Raising a lower bound for paired electrons, a few operators at a time: 6 electrons in 5 orbitals of the molecule NN=[SiH2] with its H4–N1–N2–Si dihedral at 30°

The molecule H₄N₂Si (SMILES NN=[SiH2], with its heavy atoms numbered from the left), turned about its N1–N2 bond so that the dihedral H4–N1–N2–Si is 30° (from 169°). Bond lengths in Å: N1–N2 1.40; N2–Si 1.61. We keep 6 electrons in 5 localized RHF/6-31G* orbitals, and freeze the other 26. Filled in the mean field: 1 = σ(N1–N2), 2 = sp(N1), 3 = π(N2–Si). Empty: 4 = π*(N2–Si), 5 = σ*(N1–N2).

We keep only the states in which every orbital is empty or holds a pair (seniority zero), so that each orbital is a pseudospin. Let b_p remove the pair from orbital p, and n_p = b_p†b_p. Operators on different orbitals commute, b_p b_p = 0 and b_p b_p† = 1 − n_p. Then H = Σ ε_p n_p + Σ_(p<q) [V_pq n_p n_q + K_pq (b_p†b_q + b_q†b_p)], where ε is the energy of a pair, V the repulsion of two pairs and K the exchange integral. It is defined by these rounded values, in millihartree, and any others are zero.
ε1 = −6104, ε2 = −4680, ε3 = −3939, ε4 = −2949, ε5 = −4254
V12 = 1950, V13 = 1664, V14 = 1372, V15 = 2474, V23 = 1052, V24 = 897, V25 = 2057, V34 = 1337, V35 = 1677, V45 = 1386
K12 = 30, K13 = 22, K14 = 14, K15 = 189, K23 = 3, K24 = 9, K25 = 35, K34 = 118, K35 = 17, K45 = 15

E₀ is the lowest energy of this H for 3 pairs. Leaving out states can only raise the energy, so a lower bound for this H is not one for the whole active space. ⟨H⟩ is linear in the moments, the expectation values of normal-ordered products. As H is real, we can take the state to be real, so that a product and its adjoint have the same moment. Minimizing ⟨H⟩ over all values of the moments that meet a chosen set of necessary conditions is a semidefinite program, and gives a lower bound (the moment or sum-of-squares hierarchy, or bootstrap).

The conditions that we impose are:
- Products of occupations have the moments of some probability distribution over determinants with 3 pairs. Any other moment has the box bounds ±0.5.
- The square O†O has ⟨O†O⟩ ≥ 0 for every real combination O of the operators in a chosen basis, so that their moment matrix ⟨A†B⟩ is positive semidefinite. The basis can hold products of b, b† and n on up to two orbitals. The matrix has a block for each change in the number of pairs: b (with nb), b† (with nb†), b†b (with 1, n and nn), bb and b†b†. A moment enters the program when it first appears in H or in a condition, so a larger basis can bring new unknowns. So we test a candidate on the known part of its matrix, leaving out the operators whose products with it are new moments.

This H is small enough to diagonalize, so we do that first. To make a trial state, we take the main kets of the exact lowest state, and optimize and round their amplitudes. This trial state, which we don't normalize, gives an upper bound. Its kets list the orbitals that hold a pair.
ψ = 200|1 2 3⟩ − 42|1 2 4⟩ − 19|2 3 5⟩ − 4|1 3 5⟩ + 4|2 4 5⟩ − 2|1 2 5⟩ − |1 3 4⟩ + |1 4 5⟩
Its energy is U ≈ −10100.269, and its correlation energy, counted from its first ket, is 43. The orbitals hold 1.98, 2.00, 1.92, 0.08 and 0.02 electrons. By the gap we mean U minus the lower bound, and by a gain or loss a rise or fall of the lower bound. We also use E₀ to judge our progress and decide when to stop.

We start with these operators in the basis:
Block b: b1, b2, b3, b4, b5
The bound is then −10151.0.

At each step we look for single operators or small groups that would rule out the current minimizer, and shortlist them, mainly by cheap estimates that use ψ. We try each candidate by solving again, and keep the one that raises the bound most per operator. Those that we show or work through are picked afterwards: the winner, and a sample that favours large gains and violations. Choices are made before rounding, and ties or very near ties are broken arbitrarily. Gains, losses and computed bounds follow from the rounded gaps, so a very small gain or loss shows as zero. Moments, matrix entries, weights and other diagnostics are each rounded from unrounded values, so they can disagree in the last digits, or show as zero when small. Numbers are computed in floating point unless they are called proved. Proved bounds are rounded outwards, and the windows between them come from the printed numbers, as do percentages. By the minimizer we mean the optimal moments, taken near their analytic centre if they aren't unique.

The dual solution is a certificate: it writes ⟨H⟩ as the bound plus nonnegative terms, such as weighted squares. A term's slack is its value in ψ, so the slacks add up to the gap and show where the bound, or ψ, falls short. In a tight certificate, an operator's square can therefore have a large weight only if the operator nearly annihilates ψ. A certificate's split into squares isn't unique, so squares that we quote in different places can come from different splits.

Step 1. The gap is 50.7. We try 24 candidates, and show 8.
Terms with most slack, taking at most one from each block: 49(0.5 + ⟨b1†b2⟩) has 25; 33(0.5 + ⟨b1†b3⟩) has 17.
(a) The minimizer has ⟨b1†b2⟩ = −0.5 (0.00 in ψ; coefficient 60 in ⟨H⟩, counting every term with this moment), ⟨n1⟩ = 1 and ⟨n1n2⟩ = 0.99. For O = b2†b1 − 0.6 n1 + 0.8,
⟨O†O⟩ = [⟨n1⟩ − ⟨n1n2⟩] + 0.36⟨n1⟩ + 0.64 + 1.6⟨b1†b2⟩ − 0.96⟨n1⟩ = 0.01 + 0.36 + 0.64 − 0.80 − 0.96 = −0.75, against 0.049 in ψ.
Adding the constant, n1 and b2†b1 would constrain ⟨b1†b2⟩, whose box-bound term has slack 25. They gain 25.2.
(b) The minimizer has ⟨n2⟩ = 0.99. For O = b2 − 0.9 n1b2 + 0.4 b1,
⟨O†O⟩ = ⟨n2⟩ + 0.81⟨n1n2⟩ + 0.16⟨n1⟩ − 1.8⟨n1n2⟩ + 0.8⟨b1†b2⟩ = 0.99 + 0.80 + 0.16 − 1.78 − 0.40 = −0.23, against 0.18 in ψ.
Adding n1b2 would bring in the new moments ⟨n1b2†b3⟩, ⟨n1b2†b4⟩ and ⟨n1b2†b5⟩. It gains 24.1.
Gains from other candidates: n2b1 → 19.2; b1†, b2† and b3† → 43.2; b1†, b2† and n1b2† → 25.2; b1†, n1b2† and n2b1† → 25.2; b1† and n1b3† → 17.2; n1b2† and n2b1† → 25.2.
We keep n1b2. To see why n1b2 and b2 go together, note that n1b2|1 2 3⟩ = b2|1 2 3⟩. So this ket of ψ is annihilated by n1b2 − b2. Its square averages to 0.009 in ψ, against 1.0 for n1b2 alone. The new certificate has n1b2 in the square of b2 − n1b2 + 0.05 b1 + …, with weight 556.

In tables, O combines the new operators, and perhaps some already in the basis, so that its square has a negative average at the minimizer.

Step 2. The gap is 26.61. We try 24 candidates, and show 6.
Terms with most slack: 34(0.5 + ⟨b1†b3⟩) has 17; the square of b2 − 0.98 n1b2 + 0.62 b5 + 0.14 b4 + … with weight 492 has 7.
The off-diagonal moments that lower the minimizer's energy most, relative to ψ, are ⟨b1†b3⟩ = −0.5 (0.00 in ψ; coefficient 44 in ⟨H⟩), ⟨b1†b5⟩ = −0.125 (−0.094 in ψ; coefficient 378 in ⟨H⟩) and ⟨b2†b3⟩ = −0.48 (0.00 in ψ; coefficient 6 in ⟨H⟩).
The minimizer has ⟨b1†b3⟩ = −0.5 (0.00 in ψ; coefficient 44 in ⟨H⟩), ⟨n1⟩ = 1.00, ⟨n3⟩ = 0.97 and ⟨n1n3⟩ = 0.96. For O = b3 − 0.9 n1b3 + 0.4 b1,
⟨O†O⟩ = ⟨n3⟩ + 0.81⟨n1n3⟩ + 0.16⟨n1⟩ − 1.8⟨n1n3⟩ + 0.8⟨b1†b3⟩ = 0.97 + 0.78 + 0.16 − 1.73 − 0.40 = −0.22, against 0.18 in ψ.
Adding n1b3 would bring in the new moments ⟨n1b3†b4⟩ and ⟨n1b3†b5⟩, and constrain ⟨n1b2†b3⟩, whose box-bound term has slack 0.8. It gains 15.15.
Other candidates:
add | O | ⟨O†O⟩ | in ψ | gain
n1, b1†b3, n1n3 | b1†b3 + 0.7 n1 − 0.5 n1n3 | −0.64 | 0.068 | 16.90
b1†, b3† | b1† + b3† | −1.0 | 0.05 | 16.90
n1b2†, n2b3† | n1b2† + n2b3† | −1.0 | 0.05 | 0.76
n1b3†, n3b1† | n1b3† + n3b1† | −1.0 | 0.05 | 16.90
n1b3†, n3b2† | n1b3† + n3b2† | −1.0 | 0.04 | 0.79
We keep n1b3. Note that n1b3|1 2 3⟩ = b3|1 2 3⟩. So this ket of ψ is annihilated by n1b3 − b3. Its square averages to 0.0086 in ψ, against 0.95 for n1b3 alone. The new certificate has n1b3 in the square of b3 − n1b3 + 0.08 b1 + …, with weight 227.

If a square averages to −v at the minimizer, forcing it up to zero should raise the bound by about kv²/2, where k is its stiffness. A new operator often gains more than that, since it allows other squares too. One extra solve gives the stiffness of every square: 1/k = gᵀ(∇²Φ)⁻¹g, where g is the gradient of that average with respect to the independent moments, and Φ = −μ Σ log det is the interior-point solver's barrier, summed over the blocks and scalar inequalities, at the central path's point with μ = gap/200. These estimates can be a poor guide, so we leave them out at steps where box bounds account for much of the gap, and out of a step's table, or its set of worked examples, if that has an estimate far above the gap.

Step 3. The gap is 11.46. We try 22 candidates, and show 7.
The minimizer has ⟨b2†b3⟩ = −0.49 (0.00 in ψ; coefficient 6 in ⟨H⟩), ⟨n3⟩ = 0.96 and ⟨n2n3⟩ = 0.96. For O = b3† + n3b2†,
⟨O†O⟩ = [1 − ⟨n3⟩] + [⟨n3⟩ − ⟨n2n3⟩] + 2⟨b2†b3⟩ = 0.04 + 0.00 − 0.98 = −0.94, against 0.05 in ψ.
Adding b3† and n3b2† would give the enlarged matrix the lowest eigenvalue −0.48, whose eigenvector's square has stiffness 23, which suggests a gain of 2.6. They gain 0.79.
Other candidates:
add | lowest eigenvector of the enlarged matrix | eigenvalue −v | eigenvector's square in ψ | k | kv²/2 | gain
1, b1†b5, b2†b1 | 0.9 b1†b5 + 0.4 b2†b1 + 0.1 | −0.015 | 0.0039 | 62000 | 7.0 | 6.46
n2b1 | 0.5 b2 + 0.5 b1 − 0.5 n1b2 − 0.5 n2b1 + … | −0.034 | 0.0045 | 4400 | 2.5 | 2.47
n2b3 | 0.7 n2b3 − 0.4 b3 − 0.4 n1b3 − 0.2 n1b2 + … | −0.17 | 0.18 | 47 | 0.68 | 1.72
n1b2†, n2b3† | 0.7 n1b2† + 0.7 n2b3† | −0.48 | 0.022 | 23 | 2.6 | 0.77
n1b3†, n3b2† | 0.7 n3b2† + 0.7 n1b3† | −0.48 | 0.022 | 23 | 2.6 | 0.80
b1†b2†, b1†b5† | 0.7 b1†b2† − 0.7 b1†b5† | −0.010 | 0 | 64000 | 3.2 | 2.66
We keep n2b1.

Step 4. The gap is 8.99. We try 24 candidates, and show 11.
(a) The minimizer has ⟨n2n5⟩ = 0.001 (0.009 in ψ), ⟨n2b1†b5⟩ = −0.129 (−0.094 in ψ; coefficient 0 in ⟨H⟩) and ⟨n1n2⟩ = 0.98. For O = b2b5 + 0.1 b1b2,
⟨O†O⟩ = ⟨n2n5⟩ + 0.01⟨n1n2⟩ + 0.2⟨n2b1†b5⟩ = 0.0010 + 0.0098 − 0.0258 = −0.0150, against 0.0001 in ψ.
Adding b1b2 and b2b5 would give eigenvalue −0.015 and stiffness 33000, so we expect 3.7. They gain 1.45.
(b) The minimizer has ⟨n1n5⟩ = 0.016 (0.000 in ψ), ⟨b1†b5⟩ = −0.131 (−0.09 in ψ; coefficient 378 in ⟨H⟩), ⟨n1⟩ = 1.00 and ⟨n5⟩ = 0.018. For O = b5 − 0.6 n1b5 + 0.1 b1,
⟨O†O⟩ = ⟨n5⟩ + 0.36⟨n1n5⟩ + 0.01⟨n1⟩ − 1.2⟨n1n5⟩ + 0.2⟨b1†b5⟩ = 0.0180 + 0.0058 + 0.0100 − 0.0192 − 0.0262 = −0.0116, against 0.0001 in ψ.
Adding n1b5 would bring in the new moment ⟨n1b4†b5⟩, and give eigenvalue −0.010 and stiffness 94000, so we expect 4.7. It gains 3.99.
Gains from other candidates: n3b1 → 0.68; n5b1 → 0.35; b1† and n2b5† → 3.99; b5† and n2b1† → 3.99; n1b2†, n2b3† and n3b2† → 0.80; n2b1† and n2b5† → 3.99; n1b3† and n3b2† → 0.80; n5b1† and n2b5† → 3.99; n2b3† and n3b2† → 0.80.
We keep n1b5. Note that n1b5|1 3 5⟩ = n1b2|1 2 3⟩. These kets have amplitudes −4 and 200 in ψ, so they cancel in n1b5 + 0.02 n1b2. Its square averages to 0.00010 in ψ, against 0.00050 for n1b5 alone. The new certificate has n1b5 in the square of n1b5 − 0.58 b5 − 0.06 b1 + 0.022 n1b2 + …, with weight 3136.

Step 5. The gap is 5.00. We try 23 candidates, and show 10.
Terms with most slack: the square of b3 − 0.92 n1b3 + 0.58 b5 − 0.56 n1b5 + … with weight 187 has 3.6; 1.5(0.5 + ⟨n1b2†b3⟩) has 0.8.
Off the diagonal, the energy is lowered most by ⟨b1†b3⟩ = −0.10 (0.00 in ψ; coefficient 44 in ⟨H⟩), ⟨b2†b3⟩ = −0.50 (0.00 in ψ; coefficient 6 in ⟨H⟩) and ⟨b1†b5⟩ = −0.102 (−0.094 in ψ; coefficient 378 in ⟨H⟩).
The minimizer has ⟨n1b2†b3⟩ = −0.5 (0.00 in ψ; coefficient 0 in ⟨H⟩), ⟨n1⟩ = 0.99, ⟨n1n2⟩ = 0.99 and ⟨n1n3⟩ = 0.95. For O = n1b2† + n1b3†,
⟨O†O⟩ = [⟨n1⟩ − ⟨n1n2⟩] + [⟨n1⟩ − ⟨n1n3⟩] + 2⟨n1b2†b3⟩ = 0.00 + 0.04 − 1.00 = −0.96, against 0.04 in ψ.
Adding n1b2† and n1b3† would give eigenvalue −0.48 and stiffness 44, so we expect 5.1, except that a gain can't exceed the gap. They gain 0.76.
Other candidates:
add | eigenvector | −v | in ψ | k | kv²/2 | gain
b2†b1, b3†b1 | 0.7 b2†b1 + 0.7 b3†b1 | −0.48 | 0.022 | 44 | 5.1 | 0.76
n3b1 | 0.6 b3 − 0.5 n1b3 − 0.5 n3b1 + 0.3 n2b1 + … | −0.046 | 0.018 | 11000 | 12 | 2.81
n3b2 | 0.7 n3b2 − 0.4 b2 − 0.4 n1b2 − 0.2 n1b3 + … | −0.15 | 0.21 | 86 | 1.0 | 0.47
b2†, n2b3† | 0.7 b2† + 0.7 n2b3† | −0.48 | 0.022 | 44 | 5.1 | 0.76
n1b2†, n1b3†, n3b2† | 0.7 n1b3† + 0.5 n3b2† + 0.5 n1b2† | −0.69 | 0.023 | 22 | 5.2 | 0.77
n1b2†, n2b3† | 0.7 n1b2† + 0.7 n2b3† | −0.48 | 0.022 | 44 | 5.1 | 0.76
n1b3†, n3b2† | 0.7 n3b2† + 0.7 n1b3† | −0.48 | 0.022 | 45 | 5.2 | 0.77
n2b3†, n3b2† | 0.7 n3b2† + 0.7 n2b3† | −0.48 | 0.022 | 45 | 5.2 | 0.77
b1†b3†, b1†b5† | 0.7 b1†b3† − 0.7 b1†b5† | −0.011 | 0.0002 | 90000 | 5.4 | 3.22
We keep n3b1. Note that n3b1|1 2 3⟩ = b1|1 2 3⟩. So this ket of ψ is annihilated by n3b1 − b1. Its square averages to 0.042 in ψ, against 0.95 for n3b1 alone. The new certificate has n3b1 in the square of b3 − n1b3 − 0.48 n3b1 + 0.41 b1 + …, with weight 37.

Step 6. The gap is 2.193. We try 23 candidates, and show 6.
Terms with most slack: the square of b3 − 0.86 n1b3 + 0.68 b4 + 0.6 b5 + … with weight 48 has 0.7; 1.0(0.5 + ⟨n1b2†b3⟩) has 0.5.
The minimizer has ⟨b2†b3⟩ = −0.5 (0.00 in ψ; coefficient 6 in ⟨H⟩), ⟨n1b2†b3⟩ = −0.5 (0.00 in ψ; coefficient 0 in ⟨H⟩), ⟨n1⟩ = 0.99, ⟨n3⟩ = 0.96, ⟨n1n2⟩ = 0.99, ⟨n1n3⟩ = 0.95, ⟨n2n3⟩ = 0.96 and ⟨n1n2n3⟩ = 0.95. For O = b3† + 0.7 n1b2† + 0.7 n3b2†,
⟨O†O⟩ = [1 − ⟨n3⟩] + 0.49[⟨n1⟩ − ⟨n1n2⟩] + 0.49[⟨n3⟩ − ⟨n2n3⟩] + 1.4⟨n1b2†b3⟩ + 1.4⟨b2†b3⟩ + 0.98[⟨n1n3⟩ − ⟨n1n2n3⟩] = 0.04 + 0.00 + 0.00 − 0.70 − 0.70 + 0.00 = −1.36, against 0.05 in ψ.
Adding b3†, n1b2† and n3b2† gains 0.742.
Other candidates:
add | O | ⟨O†O⟩ | in ψ | gain
b2†b1, b3†b1 | b2†b1 + b3†b1 | −1.0 | 0.04 | 0.735
n2b3 | b3 − 0.9 n2b3 + 0.5 n1b2 | −0.24 | 0.26 | 0.743
b3†, n3b2† | b3† + n3b2† | −1.0 | 0.05 | 0.742
n1b3†, n3b2† | n1b3† + n3b2† | −1.0 | 0.04 | 0.743
n2b3†, n3b2† | n2b3† + n3b2† | −1.0 | 0.05 | 0.742
We keep n2b3. Note that n2b3|1 2 3⟩ = b3|1 2 3⟩. So this ket of ψ is annihilated by n2b3 − b3. Its square averages to less than 0.001 in ψ, against 1.0 for n2b3 alone. The new certificate has n2b3 in the square of b3 − 0.64 n2b3 − 0.36 n1b3 − 0.17 n3b1 + …, with weight 299.

Step 7. The gap is 1.450. We try 24 candidates, and show 10.
(a) The minimizer has ⟨b3†b5⟩ = −0.00767 (−0.0095 in ψ; coefficient 34 in ⟨H⟩), ⟨n1n3n5⟩ = 0.00004 (0.00038 in ψ), ⟨n3⟩ = 0.95707, ⟨n5⟩ = 0.0100, ⟨n1n3⟩ = 0.94776, ⟨n3n5⟩ = 0.00934 and ⟨n1b3†b5⟩ = −0.00953. For O = b3 − n1b3 − n5b3 − 0.2 b5,
⟨O†O⟩ = ⟨n3⟩ + ⟨n1n3⟩ + ⟨n3n5⟩ + 0.04⟨n5⟩ − 2⟨n1n3⟩ − 2⟨n3n5⟩ − 0.4⟨b3†b5⟩ + 2⟨n1n3n5⟩ + 0.4⟨n1b3†b5⟩ = 1.91457 (diagonal) − 1.91486 (cross terms) = −0.00029, against 0.00076 in ψ.
Adding n5b3 would bring in 5 new moments, and give eigenvalue −0.00083 and stiffness 990000, so we expect 0.34. It gains 0.508.
(b) The minimizer has ⟨n2b1†b3⟩ = −0.020 (0.001 in ψ; coefficient 0 in ⟨H⟩), ⟨n2⟩ = 0.999, ⟨n1n2⟩ = 0.990, ⟨n2n3⟩ = 0.957, ⟨n2n4⟩ = 0.04, ⟨n2b1†b4⟩ = −0.02 and ⟨n2b3†b4⟩ = −0.201. For O = n2b3† + 0.8 n2b1† + 0.2 n2b4†,
⟨O†O⟩ = [⟨n2⟩ − ⟨n2n3⟩] + 0.64[⟨n2⟩ − ⟨n1n2⟩] + 0.04[⟨n2⟩ − ⟨n2n4⟩] + 1.6⟨n2b1†b3⟩ + 0.4⟨n2b3†b4⟩ + 0.32⟨n2b1†b4⟩ = 0.042 + 0.006 + 0.038 − 0.032 − 0.080 − 0.006 = −0.032, against 0.0073 in ψ.
Adding n2b1†, n2b3† and n2b4† would give eigenvalue −0.019 and stiffness 19000, so we expect 3.4, except that a gain can't exceed the gap. They gain 0.815.
Gains from other candidates: b1†b2, b3†b2 and b4†b2 → 0.815; n3b2 → 0.017; b1†, n2b3† and n3b4† → 0.803; b4†, n2b1† and n2b3† → 0.814; b4†, n3b1† and n2b3† → 0.803; n1b3†, n3b1† and n1b4† → 0.723; n3b1†, n2b3† and n3b4† → 0.803; b1†b3† and b1†b5† → 0.473.
We keep n5b3.

Step 8. The gap is 0.942. We try 24 candidates, and show 8.
Terms with most slack: the square of b4 + 0.79 b5 + 0.52 b3 − 0.51 n1b5 + … with weight 440 has 0.38.
(a) The minimizer has ⟨b1†b2⟩ = −0.0026 (0.002 in ψ; coefficient 60 in ⟨H⟩), ⟨n2⟩ = 0.9992, ⟨n1n2⟩ = 0.990, ⟨n2n5⟩ = 0.01, ⟨b2†b5⟩ = −0.025 and ⟨n2b1†b5⟩ = −0.094. For O = b2† + n2b1† + 0.1 n2b5†,
⟨O†O⟩ = [1 − ⟨n2⟩] + [⟨n2⟩ − ⟨n1n2⟩] + 0.01[⟨n2⟩ − ⟨n2n5⟩] + 2⟨b1†b2⟩ + 0.2⟨b2†b5⟩ + 0.2⟨n2b1†b5⟩ = 0.0008 + 0.0092 + 0.0099 − 0.0052 − 0.0050 − 0.0188 = −0.0091, against 0.00025 in ψ.
Adding b2†, n2b1† and n2b5† would give eigenvalue −0.0049 and stiffness 71000, so we expect 0.85. They gain 0.238.
(b) The minimizer has ⟨n5b1†b3⟩ = −0.0095 (0.001 in ψ; coefficient 0 in ⟨H⟩), ⟨n1n5⟩ = 0.001 and ⟨n3n5⟩ = 0.009. For O = n5b1 + 0.7 n5b3,
⟨O†O⟩ = ⟨n1n5⟩ + 0.49⟨n3n5⟩ + 1.4⟨n5b1†b3⟩ = 0.0010 + 0.0044 − 0.0133 = −0.0079, against 0.0061 in ψ.
Adding n5b1 would bring in the new moments ⟨n5b1†b2⟩ and ⟨n5b1†b4⟩, and give eigenvalue −0.0070 and stiffness 2400, so we expect 0.059. It gains 0.164.
(c) The minimizer has ⟨n1n3⟩ = 0.95, ⟨n1b3†b5⟩ = −0.01 and ⟨n3b1†b5⟩ = −0.09. For O = b1b5 + b3b5 + 0.1 b1b3,
⟨O†O⟩ = ⟨n1n5⟩ + ⟨n3n5⟩ + 0.01⟨n1n3⟩ + 2⟨n5b1†b3⟩ + 0.2⟨n1b3†b5⟩ + 0.2⟨n3b1†b5⟩ = 0.001 + 0.009 + 0.010 − 0.019 − 0.002 − 0.018 = −0.019, against 0.0008 in ψ.
Adding b1b3, b1b5 and b3b5 would give eigenvalue −0.010 and stiffness 3900, so we expect 0.20. They gain 0.188.
Gains from other candidates: b1†b5, b3†b5 and n1n2 → 0.209; b1†, n1b5† and n5b3† → 0.207; b2†, b5† and n2b1† → 0.238; n1b5†, n5b1† and n5b3† → 0.210; b1†b4† and b1†b5† → 0.140.
We keep n5b1. The new certificate has n5b1 in the square of n5b1 − 0.99 b1 + 0.96 n2b1 + 0.83 n1b5 + …, with weight 187.

Step 9. The gap is 0.778. We try 24 candidates.
Off the diagonal, the energy is lowered most by ⟨b1†b4⟩ = −0.022 (0.000 in ψ; coefficient 28 in ⟨H⟩), ⟨b2†b5⟩ = −0.026 (−0.020 in ψ; coefficient 70 in ⟨H⟩) and ⟨b1†b2⟩ = −0.002 (0.002 in ψ; coefficient 60 in ⟨H⟩).
As a check, we then solve for each operator not yet in block b, with these gains: n1b4 → 0.002; n2b4 → 0.028; n2b5 → 0.000; n3b2 → 0.002; n3b4 → 0.106; n3b5 → 0.001; n4b1 → 0.007; n4b2 → 0.002; n4b3 → 0.002; n4b5 → 0.000; n5b2 → 0.000; n5b4 → 0.011.
The best of these is also the best of our candidates. We keep n3b4.

Step 10. The gap is 0.672. We try 24 candidates, and show 10.
Terms with most slack: the square of b5 + 0.95 b4 + 0.84 n1b5 + 0.67 b3 + … with weight 124 has 0.28.
(a) The minimizer has ⟨b1†b2⟩ = −0.0028 (0.002 in ψ; coefficient 60 in ⟨H⟩), ⟨n1⟩ = 0.991, ⟨n2⟩ = 0.999, ⟨n5⟩ = 0.01, ⟨b1†b5⟩ = −0.095 and ⟨b2†b5⟩ = −0.025. For O = b1† + b2† + 0.1 b5†,
⟨O†O⟩ = [1 − ⟨n1⟩] + [1 − ⟨n2⟩] + 0.01[1 − ⟨n5⟩] + 2⟨b1†b2⟩ + 0.2⟨b1†b5⟩ + 0.2⟨b2†b5⟩ = 0.0090 + 0.0010 + 0.0099 − 0.0056 − 0.0190 − 0.0050 = −0.0097, against 0.0003 in ψ.
Adding b1†, b2† and b5† would give eigenvalue −0.0051 and stiffness 68000, so we expect 0.88, except that a gain can't exceed the gap. They gain 0.274.
(b) The minimizer has ⟨b2†b3⟩ = −0.006 (0.001 in ψ; coefficient 6 in ⟨H⟩). For A = n2b3†, B = n3b2† and C = n3b4†,
⟨A†A⟩ = ⟨n2⟩ − ⟨n2n3⟩ = 0.041
⟨A†B⟩ = ⟨b2†b3⟩ = −0.0057, ⟨B†B⟩ = ⟨n3⟩ − ⟨n2n3⟩ = 0.000
⟨A†C⟩ = ⟨n2b3†b4⟩ = −0.199, ⟨B†C⟩ = ⟨n3b2†b4⟩ = 0, ⟨C†C⟩ = ⟨n3⟩ − ⟨n3n4⟩ = 0.96
So O = A + B + 0.2C has ⟨O†O⟩ = −0.012, against 0.0011 in ψ.
Adding n2b3†, n3b2† and n3b4† would give eigenvalue −0.0057 and stiffness 400, so we expect 0.006. They gain 0.014. The new minimizer satisfies this square mainly by moving ⟨b2†b3⟩ from −0.0057 to 0.
(c) The minimizer has ⟨b2†b4⟩ = −0.014 (−0.005 in ψ; coefficient 18 in ⟨H⟩), ⟨n3b2†b4⟩ = 0 (−0.005 in ψ; coefficient 0 in ⟨H⟩), ⟨n3⟩ = 0.958, ⟨n4⟩ = 0.042, ⟨n2n3⟩ = 0.958 and ⟨n3n4⟩ = 0.000. For O = b2†b3† + b3†b4†,
⟨O†O⟩ = [1 − ⟨n2⟩ − ⟨n3⟩ + ⟨n2n3⟩] + [1 − ⟨n3⟩ − ⟨n4⟩ + ⟨n3n4⟩] + 2[⟨b2†b4⟩ − ⟨n3b2†b4⟩] = 0.001 + 0.000 − 0.028 = −0.027, against less than 0.0001 in ψ.
Adding b2†b3† and b3†b4† would give eigenvalue −0.014 and stiffness 920, so we expect 0.090. They gain 0.069.
Gains from other candidates: n2b4 → 0.059; n3b2 → 0.069; b2†, n2b1† and n2b5† → 0.274; n1b2†, n2b1† and n1b5† → 0.273; n1b2†, n2b1† and n2b5† → 0.273; n2b3†, n3b2† and n2b4† → 0.014; b1b2, b1b5 and b2b5 → 0.196.
We keep b1†, b2† and b5†.

Step 11. The gap is 0.398. We try 30 candidates, and show 10.
Terms with most slack: the square of b4 + 0.87 b3 − 0.44 n1b3 − 0.43 n5b3 + … with weight 430 has 0.18.
Off the diagonal, the energy is lowered most by ⟨b1†b4⟩ = −0.011 (0.000 in ψ; coefficient 28 in ⟨H⟩), ⟨b2†b4⟩ = −0.014 (−0.005 in ψ; coefficient 18 in ⟨H⟩) and ⟨b1†b3⟩ = −0.003 (0.001 in ψ; coefficient 44 in ⟨H⟩).
add | eigenvector | −v | in ψ | k | kv²/2 | gain
n3b2 | 0.8 b4 − 0.3 n3b2 + 0.3 b2 + 0.2 b3 + … | −0.0050 | 0.0041 | 2700 | 0.034 | 0.074
b4†, n2b3† | 0.7 n2b3† + 0.6 b2† + 0.4 b1† + 0.2 b4† + … | −0.011 | 0.0001 | 670 | 0.041 | 0.301
n3b1† | 0.7 b2† + 0.7 n3b1† + 0.07 b5† − 0.04 b1† | −0.0068 | 0.00017 | 110 | 0.003 | 0.002
n1b4† | 0.8 b2† + 0.6 b1† + 0.08 b5† + 0.018 n1b4† | −0.00031 | 0.00020 | 890000 | 0.043 | 0.053
n3b2† | 0.8 n3b2† + 0.4 b1† − 0.3 b2† | −0.0026 | 0.0026 | 200 | 0.001 | 0.000
n2b4†, n3b4† | 0.7 b2† + 0.5 n2b4† − 0.5 n3b4† − 0.06 b1† | −0.010 | 0.0002 | 1900 | 0.10 | 0.092
n5b2† | 0.7 n5b2† + 0.7 b1† + 0.1 b2† + 0.08 b5† | −0.00042 | 0.000003 | 82000 | 0.007 | 0.006
n5b3† | 0.7 b1† + 0.7 n5b3† + 0.1 b2† + 0.08 b5† | −0.0021 | 0.00018 | 20000 | 0.044 | 0.053
b1†b5†, b3†b5†, b4†b5† | 0.7 b1†b5† + 0.7 b3†b5† + 0.1 b4†b5† | −0.0034 | 0.00004 | 17000 | 0.10 | 0.135
b2†b3†, b3†b4† | 0.7 b3†b4† + 0.7 b2†b3† | −0.014 | <0.0001 | 960 | 0.094 | 0.073
We keep b4† and n2b3†.

With 14 operators added, the bound is −10100.366 and the gap is 0.097. We stop here, because little is left to gain in this way.

Gains from completing one block: b†b → 0.050; b → 0.049; b† → 0.050; bb → 0.032; b†b† → 0.049.
Putting every allowed operator into the basis would leave a gap of 0.047.

To see which of the first 10 choices still matter, we take each out of the final basis in turn:
operators | gain when added | loss if removed now
n1b2 | 24.1 | 0.008
n1b3 | 15.15 | 0.037
n2b1 | 2.47 | 0.130
n1b5 | 3.99 | 0.003
n3b1 | 2.81 | 0.016
n2b3 | 0.743 | 0.353
n5b3 | 0.508 | 0.035
n5b1 | 0.164 | 0.049
n3b4 | 0.106 | 0.000
b1†, b2†, b5† | 0.274 | 0.564

The sum-of-squares certificate for the conditions that we chose, rounded to rational numbers and verified in exact arithmetic, proves E₀ ≥ −10100.366. These are some of its main squares:
weight | operator | slack
2030 | n1b5 − 0.47 b5 + 0.26 n5b1 − 0.23 b1 + … | 0.006
1543 | b3 − 0.5 n1b3 − 0.5 n5b3 − 0.48 n2b3 + … | 0.023
949 | b1† + 0.1 b5† + 0.03 b2† + 0.03 n2b3† + … | 0.018
589 | b5 + 0.29 n2b1 − 0.2 b1 + 0.09 n5b1 + … | 0.003
437 | b4 + 0.14 n5b3 + 0.14 n1b3 + 0.07 n2b3 + … | 0.021
94 | b1 − n2b1 − 0.98 n5b1 + 0.03 n5b3 + … | 0.005

With the trial state, we have proved −10100.366 ≤ E₀ ≤ −10100.268, a window of 0.098, or 0.23% of ψ's correlation energy. Our earlier diagonalization gave E₀ ≈ −10100.316, so the lower bound is off by 0.050 and the upper by 0.048.